Counting the bound states of the well r²/(1 + r)⁸

In the continuum in three dimensions, H = −∇² + V(r) (ħ = 1, mass ½), with V(r) = −12000r²/(1 + r)⁸. For E = 0, −30 and −70, limit the number N(ℓ) of levels below E with angular momentum ℓ, and the total Σ(2ℓ + 1)N(ℓ).

Limits and their constants are rounded outwards to the digits shown (lower ones down, upper ones up), before being turned into whole counts. The tables' limits and the percentages come from the printed numbers.

In t = ln r, N(ℓ) counts the levels of −d²/dt² − q below −λ², where λ = ℓ + ½ and q = r²(E − V). At E = 0, q = 12000r⁴/(1 + r)⁸, which peaks at r ≈ 1.0. As q ≤ 46.88 ≤ 7.5², only ℓ ≤ 6 can count (Hardy). Each nodal interval needs its own share of ∫q₊^p dt, where q₊ = max(q, 0) (Bargmann for p = 1, otherwise Glaser–Martin–Grosse–Thirring):
∫q₊ dt = 600/7 ≈ 85.714, times 1/2, gives N ≤ 42.86/λ
∫q₊² dt = 400000/143 ≈ 2797.2, times 3/16, gives N ≤ 524.5/λ³
∫q₊⁴ dt ≈ 4312200, times 945/8192, gives N ≤ 497500/λ⁷
Solvable wells in t, with y ∝ r^b, give both limits. Pöschl and Teller's c + Ay/(1 + y)² has ⌈(√(A + b²/4) − 2√(λ² − c))/b − ½⌉ levels. A negative count means none. Interval arithmetic proves:
(a) Aimed at ℓ = 0, y = r² allows q ≥ −3.25 + 200y/(1 + y)², so N ≥ ⌈6.588 − √(λ² + 3.25)⌉.
(b) Aimed at ℓ = 4, y = r² allows q ≤ 188y/(1 + y)², so N ≤ ⌈6.374 − λ⌉.
(c) Aimed at ℓ = 0, y = r^(5/2) allows q ≤ 0.01 + 268y/(1 + y)², so N ≤ ⌈6.068 − 4√(λ² − 0.01)/5⌉.
The table has the three integral limits that depend on λ, which are to be rounded down, and the lettered ones, which are to be rounded up. Then come the range that all the limits prove, and the true N from a validated node count.
ℓ | p=1 | p=2 | p=4 | (a) | (b) | (c) | proved | N
0 | 85.8 | 4200 | 63700000 | 4.71 | 5.88 | 5.68 | 5–6 | 6
1 | 28.6 | 156 | 29200 | 4.24 | 4.88 | 4.88 | 5 | 5
2 | 17.2 | 33.6 | 816 | 3.50 | 3.88 | 4.07 | 4 | 4
3 | 12.3 | 12.3 | 77.4 | 2.65 | 2.88 | 3.27 | 3 | 3
4 | 9.53 | 5.76 | 13.4 | 1.74 | 1.88 | 2.47 | 2 | 2
5 | 7.80 | 3.16 | 3.27 | 0.80 | 0.88 | 1.67 | 1 | 1
6 | 6.60 | 1.91 | 1.02 | −0.16 | −0.12 | 0.87 | 0 | 0
The total, 91, is bracketed by 5 + 15 + 20 + 21 + 18 + 11 = 90 and 6 + 15 + 20 + 21 + 18 + 11 = 91. For ℓ ≤ 6, Bargmann alone allows 574, and all the integrals 429. Numerically, as λ rises from ½, N drops at λ ≈ 0.5936, 1.9400, 3.1409, 4.2620, 5.3298 and 6.3587. These have Σλ ≈ 21.6250 and Σλ³ ≈ 524.418, which are 50% and 99.98% of their Lieb–Thirring limits, 42.86 and 524.5.

At E = −30, q = 12000r⁴/(1 + r)⁸ − 30r², which peaks at r ≈ 0.70 and vanishes at 0.0641 and 1.22. As q ≤ 26.61 ≤ 5.5², only ℓ ≤ 4 can count. The integrals are about 29.759, 574.33 and 292240, so N ≤ 14.88/λ, 107.7/λ³ and 33720/λ⁷.
Morse's c + A(2y − y²) has ⌈(√A − √(λ² − c))/|b| − ½⌉ levels.
(a) Aimed at ℓ = 3, y = r/0.7 allows q ≥ −30.63 + 57(2y − y²), so N ≥ ⌈7.049 − √(λ² + 30.63)⌉.
(b) Aimed at ℓ = 0, y = (r/0.74)^(3/2) allows q ≥ −4.68 + 30(2y − y²), so N ≥ ⌈3.151 − 2√(λ² + 4.68)/3⌉.
(c) Aimed at ℓ = 3, y = (r/0.66)⁴ allows q ≤ 6.85 + 88y/(1 + y)², so N ≤ ⌈1.898 − √(λ² − 6.85)/2⌉ for λ² > 6.85.
(d) Aimed at ℓ = 0, y = (r/0.64)³ allows q ≤ 116y/(1 + y)², so N ≤ ⌈3.125 − 2λ/3⌉.
ℓ | p=1 | p=2 | p=4 | (a) | (b) | (c) | (d) | proved | N
0 | 29.8 | 862 | 4320000 | 1.49 | 1.67 | none | 2.80 | 2–3 | 2
1 | 9.92 | 31.92 | 1980 | 1.31 | 1.39 | none | 2.13 | 2–3 | 2
2 | 5.96 | 6.90 | 55.3 | 0.97 | 0.94 | none | 1.46 | 1–2 | 2
3 | 4.26 | 2.52 | 5.25 | 0.50 | 0.40 | 0.74 | 0.80 | 1 | 1
4 | 3.31 | 1.19 | 0.91 | −0.09 | −0.18 | 0.07 | 0.13 | 0 | 0
The total, 25, is bracketed by 2 + 6 + 5 + 7 = 20 and 3 + 9 + 10 + 7 = 29.

At E = −70, q = 12000r⁴/(1 + r)⁸ − 70r², which peaks at r ≈ 0.53 and vanishes at 0.120 and 0.798. As q ≤ 11.88 ≤ 3.5², only ℓ ≤ 2 can count. The integrals are about 10.370, 89.873 and 9094.5, so N ≤ 5.185/λ, 16.86/λ³ and 1050/λ⁷.
(a) Aimed at ℓ = 0, y = (r/0.55)² allows q ≥ −1.59 + 13(2y − y²), so N ≥ ⌈1.302 − √(λ² + 1.59)/2⌉.
(b) Aimed at ℓ = 2, y = (r/0.5)⁴ allows q ≤ 1.36 + 44y/(1 + y)², so N ≤ ⌈1.233 − √(λ² − 1.36)/2⌉ for λ² > 1.36.
(c) Aimed at ℓ = 0, y = (r/0.47)⁴ allows q ≤ 0.05 + 56y/(1 + y)², so N ≤ ⌈1.437 − √(λ² − 0.05)/2⌉.
ℓ | p=1 | p=2 | p=4 | (a) | (b) | (c) | proved | N
0 | 10.4 | 135 | 135000 | 0.62 | none | 1.22 | 1–2 | 1
1 | 3.46 | 4.996 | 61.5 | 0.32 | 0.77 | 0.70 | 1 | 1
2 | 2.08 | 1.08 | 1.73 | −0.10 | 0.13 | 0.20 | 0–1 | 0
The total, 4, is bracketed by 1 + 3 = 4 and 2 + 3 + 5 = 10.